Rydberg blockade on a triangular orthobicupola, at detuning Δ = 1

Among 12 atoms, the blockaded pairs are the path 1–2–…–6, 1–6, 1–7, 1–10, 2–7, 2–10, 3–8, 3–11, 4–8, 4–11, 5–9, 5–12, 6–9, 6–12, 7–8, 7–9, 8–9, 10–11, 10–12, 11–12. No such pair may be doubly excited. In units of half the Rabi frequency, H = −Σ σˣᵢ − Δk on the allowed configurations, where k counts excited atoms and Δ = 1. Bound the lowest energy E₀.

Bounds, including those on Hψ/ψ, ⟨k⟩ and the cliques' levels, are rounded outwards (lower ones down, upper ones up). Widths come from the printed bounds.

Keeping the blockade only inside the cliques {1,2,7}, {3,4,8}, {5,6,9}, {10,11,12} enlarges the space, which can only lower the energy. Each clique is then a superatom whose drive grows as √size, with lowest level −(1 + √(1 + 4×3))/2 > −2.303, so E₀ ≥ −4×2.303 = −9.212.

Off-diagonal elements are ≤ 0, so E₀ ≥ min Hψ/ψ for any ψ > 0 (Barta). The N(k) configurations with k excitations leave at most F(k) atoms free to be excited. Take ψ = 0.77ᵏ. Then Hψ/ψ (last column) is lowest for an excited set that leaves the most free:
k | N | such a set | its free atoms | F | −k/0.77 − k − 0.77F ≥
0 | 1 | {} | {1…12} | 12 | −9.24
1 | 12 | {1} | {3,4,5,8,9,11,12} | 7 | −7.69
2 | 42 | {1,9} | {3,4,11,12} | 4 | −7.68
3 | 44 | {1,9,12} | {3,4} | 2 | −8.44
4 | 9 | {1,3,9,12} | {} | 0 | −9.2
So this ψ gives E₀ ≥ −9.24. From above, ψ = 0.75ᵏ weights the rows by N×0.5625ᵏ ≈ 1, 6.75, 13.3, 7.83, 0.901. The unrounded weights give ⟨k⟩ ≥ 2.0296, so E₀ ≤ −(1 + 2/0.75)⟨k⟩ ≤ −7.44.

Now let ψ be any function of k. Barta gives E₀ ≥ −8.17 if every ratio r(k) = ψ(k+1)/ψ(k) has F(k)r(k) ≤ 8.17 − k − k/r(k−1). Rounding each down:
  r(0) = 8.17/12 → 0.68
  r(1) = (8.17 − 1 − 1/0.68)/7 → 0.814
  r(2) = (8.17 − 2 − 2/0.814)/4 → 0.928
  r(3) = (8.17 − 3 − 3/0.928)/2 → 0.968
and finally 8.17 − 4 − 4/0.968 ≈ 0.038 ≥ 0. This is a tridiagonal eigenproblem with squared off-diagonals (k+1)F(k) = 12, 14, 12, 8. Rayleigh's upper bound replaces F(k) by its mean (k+1)N(k+1)/N(k), giving 12, 2²×42/12 ≈ 14.0, 3²×44/42 ≈ 9.43, 4²×9/44 ≈ 3.27.

Barta's and Rayleigh's bounds, each optimized separately, with parameters counted after symmetry and widths relative to the 3.5941 that driving provably gains below −4:
  ψ(k), from the two tridiagonal eigenvalues (4 parameters): [−8.1625, −7.5007], 18%
  a factor per excited atom (2 parameters): [−9.2112, −7.4424], 49%
  × a function of k (5 parameters): [−8.1158, −7.5007], 17%
  × a factor per free atom (7 parameters): [−7.7958, −7.5842], 5.9%
  × second-neighbour pair factors (10 parameters): [−7.6831, −7.5889], 2.6%
  eigenvector (all 108 configurations): [−7.5942, −7.5941]

Elsewhere ψ(k) gives [−2.43, −2.41] at Δ = −4, [−6.03, −5.71] at Δ = 0, [−10.99, −10.01] at Δ = 2 and [−80.40, −80.16] at Δ = 20. For large Δ the ends approach −4Δ − 8/Δ and −4Δ − 3.27/Δ.